Ring puckering of 2,5-dihydro-1H-germole

Let x measure the puckering of the five-membered ring in 2,5-dihydro-1H-germole (SMILES C1=C[CH2][GeH2][CH2]1), as mass-weighted distance from planarity along a relaxed path, in units of 1.8 √u Å. In cm⁻¹, on the whole line,

H = −5.2 d²/dx² + V, V = 214.1x² + 58.4x⁴.

V was fitted to MP2/def2-TZVP energies for |x| ≤ 1.5 (rms error 0.6 cm⁻¹); the rounded numbers define H. Bound the lowest even and odd levels, E₀ and E₁, and their difference δ. All claims are about this model, not about experiment.

Bounds, including derived ones and any figure marked "at most", are rounded outwards (lower ones down, upper ones up). Widths, ratios and the percentage come from the printed numbers.

V has a single minimum, at x = 0, with harmonic quantum 66.73. A tangent to V as a function of x² is an oscillator that lies under it:

V ≈ −0.3738 + 223.444x² + 58.4(x² − 0.08)².

Dropping the last term gives E₀ ≥ 33.713, from −0.3738 + √(5.2·223.444). That falls short of the best upper bound below by 1.9% of the zero-point energy, 34.36. The tangent at x² = 0.2 gives E₁ ≥ 103.082, from −2.3360 + 3√(5.2·237.46).

Bazley and Fox keep part of what was dropped: R² ≥ RPR for any projector P. For that take

V = −39.26816 + 309.876x² + 58.4(x² − 0.82)².

Its oscillator has states |n⟩ at −39.26816 + 40.1417(2n + 1), and R = x² − 0.82 has ⟨n|R|n⟩ = 0.06477(2n + 1) − 0.82 and ⟨n + 2|R|n⟩ = 0.06477√((n + 1)(n + 2)). The rest of V is 58.4R². With P on the first N states of a given parity, only finitely many levels move. For N = 1, R|0⟩ = −0.7552|0⟩ + 0.0916|2⟩, so the even block is

[34.18, −4.04; −4.04, 161.93],

with lowest eigenvalue at least 34.05; the first unmoved even level is 322.0. The smaller of the two bounds E₀, and is already above the tangent bound. Upper ends in the table are Ritz values in the same N + 1 states.

N | E₀ | E₁ | δ | width/final δ | time
1 | [34.05, 34.37] | [103.7, 105.0] | [69.3, 71.0] | 0.024 | 8 ms
2 | [34.3547, 34.3621] | [104.893, 104.915] | [70.530, 70.561] | 0.00044 | 7 ms
3 | [34.361873, 34.361926] | [104.91362, 104.91422] | [70.55169, 70.55235] | 9.4×10⁻⁶ | 9 ms
4 | [34.3619210, 34.3619241] | [104.914183, 104.914195] | [70.552258, 70.552274] | 2.3×10⁻⁷ | 8 ms
5 | [34.361923887, 34.361923954] | [104.91419327, 104.91419419] | [70.552269, 70.552271] | 2.8×10⁻⁸ | 10 ms

The two brackets separate at N = 1. At N = 2 the lower bound on E₀ is off by at most 0.0073 and the upper one by at most 0.00018. The last row also gives E₂ in [178.90137, 178.90140] and E₃ in [255.93887, 255.93889]. So the fundamental of 2,5-dihydro-1H-germole is 1.057 times the harmonic one, and the next spacing, in [73.987175, 73.987207], is provably larger than δ.

With the same V and other masses, and R chosen afresh for each:

change | kinetic coefficient | N | E₀ | δ | lower end/70.552269
D for H throughout | 3.48 | 5 | [27.9695, 27.9696] | [57.192, 57.193] | 0.811
T for H throughout | 2.62 | 5 | [24.1948, 24.1949] | [49.347, 49.348] | 0.699

Gaps and ratios use the printed bounds unless stated. Intermediate decimals and uncertified values are each rounded from full precision. The final bounds are the row N = 5, and the worked block is the row N = 1.